(s + d)⊗h pseudo-Jahn–Teller model: bounds on ⟨N⟩

A level |s⟩ (σz = −1) and five degenerate levels |i⟩ (σz = +1) are mixed by five degenerate vibrations aᵢ. Their number of quanta, N = Σaᵢ†aᵢ, has no cut-off, and in units of one quantum
H = N + σz + Σᵢ(|s⟩⟨i| + |i⟩⟨s|)(aᵢ + aᵢ†).
Enclose ⟨N⟩ in the lowest of the states that H connects to |s⟩ with no quanta.

Bounds are rounded outwards (lower ones down, upper ones up), and pivots are rounded down. Widths come from the printed numbers.

Rotations and reflections leave one state for each N: (Σaᵢ†²)ʲ on the starting state for N = 2j, and Σaᵢ†|i⟩⟨s| on that for N = 2j+1. Raising an |s⟩ state gives Σaᵢaᵢ† = N + 5 as the squared norm, and lowering it gives N. In this chain d(n) = ⟨n|H|n⟩ and β(n) = ⟨n−1|H|n⟩², counting sites from 0.
d(2j) = 2j − 1, β(2j) = 2j.
d(2j+1) = (2j+1) + 1 = 2j + 2, β(2j+1) = 2j+5.
Thus d = −1, 2, 1, 4, 3, 6, 5, 8, … and β = 0, 5, 2, 7, 4, 9, 6, 11, ….

The lowest state is a trial state for H + εN, whose lowest level therefore obeys E(ε) ≤ E(0) + ε⟨N⟩. So E(0) is needed from above, and E(±ε) from below. The state ψ = (200, −128, 84, −41, 19, −8, 3, −1) has Σψ² = 65556 and Σdψ² = −40000 + 32768 + 7056 + 6724 + 1083 + 384 + 45 + 8 = 8068, and the links subtract 2(25600√5 + 10752√2 + 3444√7 + 779√4 + 152√9 + 24√6 + 3√11) ≥ 167287.3, so ⟨H⟩ ≤ (8068 − 167287.3)/65556 ≤ −2.4287. Its own value of N, (16384 + 14112 + 5043 + 1444 + 320 + 54 + 7)/65556 ≈ 0.570, is no bound.

For ε = 0.05, d(2j) = 2.1j − 1 and d(2j+1) = 2.1j + 2.05. For any weight q > 0, a link can lower the energy by at most qψ(n)² + (β/q)ψ(n−1)², by a completed square. So H ≥ diag R, with R(n) = d(n) − q(n) − β(n+1)/q(n+1) and q(0) = 0. The weights q(2j) = 0.625(2j) and q(2j+1) = 0.625(2j+5) give
R(2j) = 2.1j − 1 − 0.625(2j) − 1.6 = 0.85j − 2.6,
R(2j+1) = 2.1j + 2.05 − 0.625(2j+5) − 1.6 = 0.85j − 2.675.
Beyond site 7, R(n) ≥ R(9) = 0.725 ≥ x = −2.4017, so there the pivots of H − x, eliminated inwards by p(n) = d(n) − x − β(n+1)/p(n+1), are at least q(n). From q(8) = 5, rounding down:
p(7): 10.7517 − 8/5 → 9.1517
p(6): 7.7017 − 11/9.1517 → 6.4997
p(5): 8.6517 − 6/6.4997 → 7.7285
p(4): 5.6017 − 9/7.7285 → 4.4371
p(3): 6.5517 − 4/4.4371 → 5.6502
p(2): 3.5017 − 7/5.6502 → 2.2628
p(1): 4.4517 − 2/2.2628 → 3.5678
p(0): 1.4017 − 5/3.5678 → 0.0002
All are positive, so E(0.05) ≥ −2.4017.

For ε = −0.05, d(2j) = 1.9j − 1 and d(2j+1) = 1.9j + 1.95. The same q gives R(2j) = 0.65j − 2.6 and R(2j+1) = 0.65j − 2.775. Beyond site 7, R(n) ≥ R(9) = −0.175 ≥ x = −2.4586, and from q(8) = 5:
p(7): 10.1086 − 8/5 → 8.5086
p(6): 7.1586 − 11/8.5086 → 5.8657
p(5): 8.2086 − 6/5.8657 → 7.1857
p(4): 5.2586 − 9/7.1857 → 4.0061
p(3): 6.3086 − 4/4.0061 → 5.3101
p(2): 3.3586 − 7/5.3101 → 2.0403
p(1): 4.4086 − 2/2.0403 → 3.4283
p(0): 1.4586 − 5/3.4283 → 0.0001
So E(−0.05) ≥ −2.4586.

Hence ⟨N⟩ ≥ (−2.4017 + 2.4287)/0.05 = 0.54 and ⟨N⟩ ≤ (−2.4287 + 2.4586)/0.05 = 0.598. With more digits in the energies, and ⟨N⟩ ≈ 0.568 as the scale:
last site kept | ε | lower | upper | width/⟨N⟩
3 | ±0.1 | 0.17 | 1.05 | 1.5
3 | ±0.01 | −3.31 | 4.52 | 14
3 | ±0.001 | −38.5 | 39.7 | 138
7 | ±0.1 | 0.526 | 0.622 | 0.17
7 | ±0.01 | 0.561 | 0.576 | 0.026
7 | ±0.001 | 0.541 | 0.596 | 0.097
12 | ±0.1 | 0.526 | 0.622 | 0.17
12 | ±0.01 | 0.5636 | 0.5731 | 0.017
12 | ±0.001 | 0.56780 | 0.56874 | 0.0017

The curvature −E″(0) ≈ 0.94 adds about 0.94|ε| to the width at small ε, while errors in the energies are divided by |ε|. From the row with last site 12 and ε = ±0.001, 0.56780 ≤ ⟨N⟩ ≤ 0.56874.